Weighted cluster bounds for the t–J model on a chain with hexagons and five sites per cell at n = 3/5

Spin-½ electrons move on an infinite one-dimensional lattice with sites A, B, C, D and E in each cell, and the operators c are projected so that no site is doubly occupied. Each cell's bonds, with the far end's cell offset in brackets, are of two types:
  α: A–B, C–D(1)
  β: B–E, C–E, D–E, A–E(1)
Coordination numbers are 2 for A, B, C and D, and 4 for E.

  H = Σ_bonds [−t T_ij + J(S_i·S_j − (1/4) n_i n_j)],

with T_ij = Σ_σ (c†_iσ c_jσ + h.c.), n_i = n_i↑ + n_i↓ and S_i the spin at i. Here t = 1 and J = 0.2. There are n = 3/5 electrons per site, or 3 per cell, and e is the ground-state energy per site. How well do clusters of 2 to 10 sites bound e from below?

Bounds are rounded outwards (lower ones down, upper ones up), and levels are rounded down unless marked “about”. Unless stated otherwise, gaps and percentages come from the printed numbers.

Single bonds. Sharing each site's terms equally among its bonds writes H − μ Σ n_i, with μ = 1.6, as a sum of two-site operators h.
  α, 2 per cell (1 = A, 2 = B): h = −T_12 + 0.2 S_1·S_2 − 0.05 n_1 n_2 − 0.8(n_1 + n_2). With N = 0 to 2 electrons the lowest levels are 0, −1.8 and −1.8.
  β, 4 per cell (1 = B, 2 = E): h = −T_12 + 0.2 S_1·S_2 − 0.05 n_1 n_2 − 0.8 n_1 − 0.4 n_2. The levels are 0, −0.6 − 0.2√26 ≥ −1.6199 and −1.4.
A cell has ⟨Σ n_i⟩ = 3, so e ≥ [2 × (−1.8) + 4 × (−1.6199) + 1.6 × 3]/5 ≥ −1.0560.

Upper bounds come from trial states. Uncorrelated sites, filled at random, have energy −0.0216. A Fermi sea with one fixed spin direction on each site (a net spin of 0.30 per site) gives e ≤ −0.6322. Matrix-product states of bond dimension 16, 40 and 100 give e ≤ −0.6908, −0.6945 and −0.6952. A gap is the distance from a lower bound to −0.6952, relative to the energy −0.0216 + 0.6952 = 0.6736 gained over the uncorrelated sites.

Anderson's clusters. Averaging a ground state over the lattice's symmetries keeps its energy and gives equivalent terms equal means. The equivalent sites are A ~ B ~ C ~ D. So if a cluster operator h has the same total coefficient, for each type of term, as one cell of H − μ Σ n_i, then 5e − 3μ = ⟨h⟩, which is at least the lowest level λ of h over all sectors of particle number and Sᶻ. Each bound has its own best μ, and a cluster's means refer to a mixture of the lowest states of h with the right density. The table gives the lower bound on e when each total is shared equally, and when the shares are optimized. Sites are named by position, so B1 is site B of cell 1.
row | sites | shape | bonds | largest sector | equal weights | optimized | gap | seconds
(a) | A0 B0 E0 | path | 1α 1β | 6 | −0.9334 | −0.9117 | 32% | <0.1
(b) | A0 B0 C0 E0 | path | 1α 2β | 12 | −0.8442 | −0.8314 | 20% | <0.1
(c) | A0 B0 E0 E1 | path | 1α 2β | 12 | −0.8715 | −0.8715 | 26% | <0.1
(d) | A0 B0 C0 E0 D1 | path | 2α 2β | 30 | −0.8370 | −0.8268 | 20% | <0.1
(e) | A0 B0 C0 E0 D1 E1 | 6-ring | 2α 4β | 90 | −0.7636 | −0.7636 | 10% | <0.1
(f) | A0 B0 C0 D0 E0 D1 E1 | 6-ring, one dangling site | 2α 5β | 210 | −0.7642 | −0.7450 | 7.4% | 0.4
(g) | A0 B0 C0 E0 B1 C1 D1 E1 | 6-ring, two dangling sites | 2α 6β | 560 | −0.7556 | −0.7248 | 4.4% | 0.6
(h) | A0 B0 C0 E0 A1 B1 C1 D1 E1 | 6-ring, three dangling sites | 3α 6β | 1680 | −0.7445 | −0.7205 | 3.8% | 2
(i) | A0 B0 C0 E0 A1 B1 C1 D1 E1 D2 | 6-ring, four dangling sites | 4α 6β | 4200 | −0.7429 | −0.7191 | 3.5% | 5
With equal weights (f) loses to some smaller cluster. Optimized, (g) with 8 sites beats every equal-weight row.

Number the sites as listed, from 1. Row (a) has bonds α 12, β 23. Its optimized weights, at μ = 0.32, round to
  h = −2 T_12 − 4 T_23 + 0.4 S_1·S_2 + 0.8 S_2·S_3 − 0.1 n_1 n_2 − 0.2 n_2 n_3 + 0.49 n_1 − 1.77 n_2 − 0.32 n_3.
With 0, 1, 2, … electrons the lowest levels are about 0.00, −5.516, −5.519, −2.55. The proved minimum gives e ≥ [−5.5191 + 0.32 × 3]/5 ≥ −0.9119. A separate certificate, not shown, has less rounded coefficients, and its own minimum over all particle numbers gives −0.9117.

Row (b) has bonds α 12, β 24 34. Its optimized weights, at μ = 0.65, round to
  h = −2 T_12 − 2.55 T_24 − 1.45 T_34 + 0.4 S_1·S_2 + 0.3 S_2·S_4 + 0.5 S_3·S_4 − 0.1 n_1 n_2 − 0.24 n_2 n_4 + 0.04 n_3 n_4 − 0.67 n_1 − 1.43 n_2 − 0.5 n_3 − 0.65 n_4.
The levels are about 0.00, −4.46, −6.107, −6.107, −4.25. The proved minimum gives e ≥ [−6.1070 + 0.65 × 3]/5 = −0.8314.

Row (d) has bonds α 12 35, β 24 34. Its optimized weights, at μ = 0.2, round to
  h = −2(T_12 + T_35)/2 − 4(T_24 + T_34)/2 + 0.4(S_1·S_2 + S_3·S_5)/2 + 0.8(S_2·S_4 + S_3·S_4)/2 − 0.1(n_1 n_2 + n_3 n_5)/2 − 0.2(n_2 n_4 + n_3 n_4)/2 + 0.23(n_1 + n_5)/2 − 1.03(n_2 + n_3)/2 − 0.2 n_4.
The levels are about 0.00, −3.35, −4.720, −4.734, −4.08, −1.86. The proved minimum gives e ≥ [−4.7337 + 0.2 × 3]/5 ≥ −0.8268.

Row (h) has bonds α 12 38 56, β 19 24 34 69 79 89. In its certificate, at μ = 0.45, h is the sum over rows of the coefficient times the average of the operators.
operators | equal share | mean at equal shares (uncertified) | optimized coefficient, rounded
T_ij on α bonds, total −2:
  T_12, T_38 | 2/3 | 0.64 | −1.71
  T_56 | 1/3 | 0.83 | −0.29
T_ij on β bonds, total −4:
  T_19, T_89 | 1/3 | 0.50 | −2.09
  T_24, T_34 | 1/3 | 0.61 | −0.79
  T_69 | 1/6 | 0.44 | −0.68
  T_79 | 1/6 | 0.57 | −0.44
S_i·S_j on α bonds, total 0.4:
  S_1·S_2, S_3·S_8 | 2/3 | −0.04 | 0.38
  S_5·S_6 | 1/3 | −0.04 | 0.02
n_i n_j on α bonds, total −0.1:
  n_1 n_2, n_3 n_8 | 2/3 | 0.26 | −0.03
  n_5 n_6 | 1/3 | 0.14 | −0.07
S_i·S_j on β bonds, total 0.8:
  S_1·S_9, S_8·S_9 | 1/3 | −0.07 | 0.46
  S_2·S_4, S_3·S_4 | 1/3 | −0.05 | 0.55
  S_6·S_9 | 1/6 | −0.06 | −0.04
  S_7·S_9 | 1/6 | −0.16 | −0.17
n_i n_j on β bonds, total −0.2:
  n_1 n_9, n_8 n_9 | 1/3 | 0.29 | −0.23
  n_2 n_4, n_3 n_4 | 1/3 | 0.26 | −0.37
  n_6 n_9 | 1/6 | 0.25 | 0.1
  n_7 n_9 | 1/6 | 0.33 | 0.3
n_i on A, B, C and D, total −1.8:
  n_1, n_8 | 2/7 | 0.62 | −0.76
  n_2, n_3 | 2/7 | 0.58 | −0.36
  n_5 | 1/7 | 0.59 | −0.06
  n_6 | 1/7 | 0.53 | −0.31
  n_7 | 1/7 | 0.73 | −0.31
n_i on E, total −0.45:
  n_4 | 1/2 | 0.60 | 0.28
  n_9 | 1/2 | 0.55 | −0.73
The levels are about 0.00, −2.38, −3.73, −4.43, −4.80, −4.954, −4.950, −4.80, −4.33, −3.23. The proved minimum gives e ≥ [−4.9542 + 0.45 × 3]/5 ≥ −0.7209. A separate certificate with less rounded coefficients gives −0.7205. Equal weights let ⟨n_7⟩ exceed ⟨n_6⟩ by 0.20, and the optimum brings both to about 0.60.

Reweighting (h) gains 0.0240, or 49% of its gap at equal weights. By the unrounded bounds of separate runs, reweighting only T_ij gives 45% of that gain, only n_i gives 21%, only S_i·S_j gives 15% and only n_i n_j gives 13%. Reweighting all but T_ij gives 76%, all but n_i gives 93%, all but S_i·S_j gives 90% and all but n_i n_j gives 99%.

The gap 0.0253 of (h) splits among the terms of H by the difference of their uncertified means:
term | coefficient per site | mean in the bound | in the best trial state | part of the gap
T_ij on α bonds | −0.4 | 0.690 | 0.662 | 0.011
T_ij on β bonds | −0.8 | 0.512 | 0.498 | 0.011
S_i·S_j on α bonds | 0.08 | −0.058 | −0.017 | 0.003
Three smaller terms, not listed, make up −0.0005.

Result: −0.7191 ≤ e ≤ −0.6952, a gap of 3.5%. The lower bound comes from row (i), by a separate certificate that is not shown. The best mean-field energy found, −0.6322, is too high by 0.0630 to 0.0869.